The one-dimensional soft-Coulomb model of [He–He–H]⁺

Four electrons on a continuous line repel by w(r) = 1/√(r² + 0.5625), in atomic units. Fixed nuclei of charges 2, 2 and 1 at x = −2.5, −0.5 and 2.5 attract each with v(x) = −2/√((x + 2.5)² + 0.5625) − 2/√((x + 0.5)² + 0.5625) − 1/√((x − 2.5)² + 0.5625). E is the lowest singlet, and E′ the lowest triplet. Nuclear repulsion is not included.

Bounds, including those on v, orbital energies and Onsager's cost, are rounded outwards (lower ones down, upper ones up). Gaps and the percentage recovered come from the printed numbers.

Cutting the line at ±10 with Neumann conditions can only lower E, and v ≥ −0.556 outside. With one, two, three or four electrons out there, their repulsion dropped and the rest bounded as below, the energy is at least −7.665 − 0.556 = −8.221, −6.043 − 2 × 0.556 = −7.155, −3.423 − 3 × 0.556 = −5.091 or −4 × 0.556 = −2.224. So a lower bound for |x| < 10 holds on the whole line, up to −8.221.

At the nuclei, v(−2.5) = −8/3 − 2/√4.5625 − 1/√25.5625 = −3.801, v(−0.5) = −2/√4.5625 − 8/3 − 1/√9.5625 = −3.926 and v(2.5) = −2/√25.5625 − 2/√9.5625 − 4/3 = −2.376. Inside the cuts, orbitals 1 to 4 have energies of at least −3.423, −2.818, −2.091, −1.738. Dropping w gives E ≥ −2 × 3.423 − 2 × 2.818 = −12.482.

Onsager: w is positive definite, so the four electrons with countercharges 1.4, 1.4 and 0.7 at −2.5, −0.5 and 2.5 have energy ≥ 0, self-terms included. In place of their repulsion, v becomes −0.6/√((x + 2.5)² + 0.5625) − 0.6/√((x + 0.5)² + 0.5625) − 0.3/√((x − 2.5)² + 0.5625), at a cost of ½(4 + 1.4² + 1.4² + 0.7²)w(0) + 1.96w(2) + 0.98w(3) + 0.98w(5) ≤ 7.036. The new levels inside the cuts give E ≥ −2 × 0.946 − 2 × 0.616 − 7.036 = −10.160, recovering 62% of w's effect (about 3.72).

A preliminary trial state gives E ≤ −8.75. Bazley's inequality w ≥ P[P(w + c)⁻¹P]⁻¹P − c holds for any projection P and shift c > 0. If P keeps the orbital products with energy under the cutoff −8.75 + 6c, all others stay at or above −8.75, and a finite matrix gives the bound. Projected singly, the pairs in the orbitals (1,1,2,2), even or odd under exchange, would trade means for harmonic means:
pair | number | ⟨w⟩ | 1/⟨1/(w + 0.1)⟩ − 0.1
(1,1) even | 1 | 0.873 | 0.760
(1,2) odd | 3 | 0.738 − 0.201 ≈ 0.537 | 0.483
(1,2) even | 1 | 0.738 + 0.201 ≈ 0.939 | 0.834
(2,2) even | 1 | 0.722 | 0.558
First order is about −12.482 + 0.873 + 3 × 0.537 + 0.939 + 0.722 ≈ −8.337. The cutoff −8.15 keeps 131 singlets and gives −8.788. The best trial state's main configurations in the first eight orbitals have these uncertified weights.
orbitals | energy | in that matrix's lowest state | in the best trial state
(1,1,2,2) | −2 × 3.423 − 2 × 2.818 = −12.482 | 0.3699 | 0.3598
(1,1,2,3) | −2 × 3.423 − 2.818 − 2.091 = −11.755 | 0.3050 | 0.3084
(1,1,2,4) | −2 × 3.423 − 2.818 − 1.738 = −11.402 | 0.2313 | 0.2332
(1,2,2,3) | −3.423 − 2 × 2.818 − 2.091 = −11.150 | 0.0463 | 0.0459
(1,2,3,3) | −3.423 − 2.818 − 2 × 2.091 = −10.423 | 0.0068 | 0.0077
(1,1,3,3) | −2 × 3.423 − 2 × 2.091 = −11.028 | 0.0059 | 0.0056
(1,2,3,4) | −3.423 − 2.818 − 2.091 − 1.738 = −10.070 | 0.0052 | 0.0056
all others | – | 0.0296 | 0.0338

Rayleigh–Ritz with walls at ±10 gives upper bounds, and gaps are relative to w's effect, 3.72.
c | cutoff | Neumann states | lower | upper | gap | time
0.1 | −8.15 | 131 | −8.788 | −8.760 | 0.75% | 70 ms
0.3 | −6.95 | 349 | −8.775 | −8.762 | 0.35% | 0.14 s
0.7 | −4.55 | 1553 | −8.7671 | −8.7638 | 0.089% | 1.4 s
At the fixed cutoff −6.95, c = 0.015 gives −8.781, c = 0.15 gives −8.777, c = 0.3 gives −8.775 and c = 0.33 gives only the omitted states' −6.95 − 6 × 0.33 = −8.93. Altogether −8.7671 ≤ E ≤ −8.7638.

The same method encloses the other state.
state | bound without w (inside the cuts) | main orbitals and weight | lower | upper | minus E
lowest triplet | −11.755 | (1,1,2,3), 60% | −8.6750 | −8.6689 | [0.0888, 0.0982]

Moving the three nuclei gives:
spacings | nuclear repulsion | that plus E | E′ − E
1, 2 | 4w(1) + 2w(2) + 2w(3) = 4.7831 | [−5.4684, −5.4596] | [0.2648, 0.2827]
1.5, 2.5 | 4w(1.5) + 2w(2.5) + 2w(4) = 3.6428 | [−5.7940, −5.7869] | [0.1477, 0.1709]
2, 3 | 4w(2) + 2w(3) + 2w(5) = 2.91499 | [−5.8522, −5.8488] | [0.0888, 0.0982]
2.5, 3.5 | 4w(2.5) + 2w(3.5) + 2w(6) = 2.4220 | [−5.836, −5.823] | [0.050, 0.074]
3.5, 4.5 | 4w(3.5) + 2w(4.5) + 2w(8) = 1.8048 | [−5.772, −5.758] | [0.039, 0.069]
So along this path the total has a local minimum between (1.5, 2.5) and (2.5, 3.5).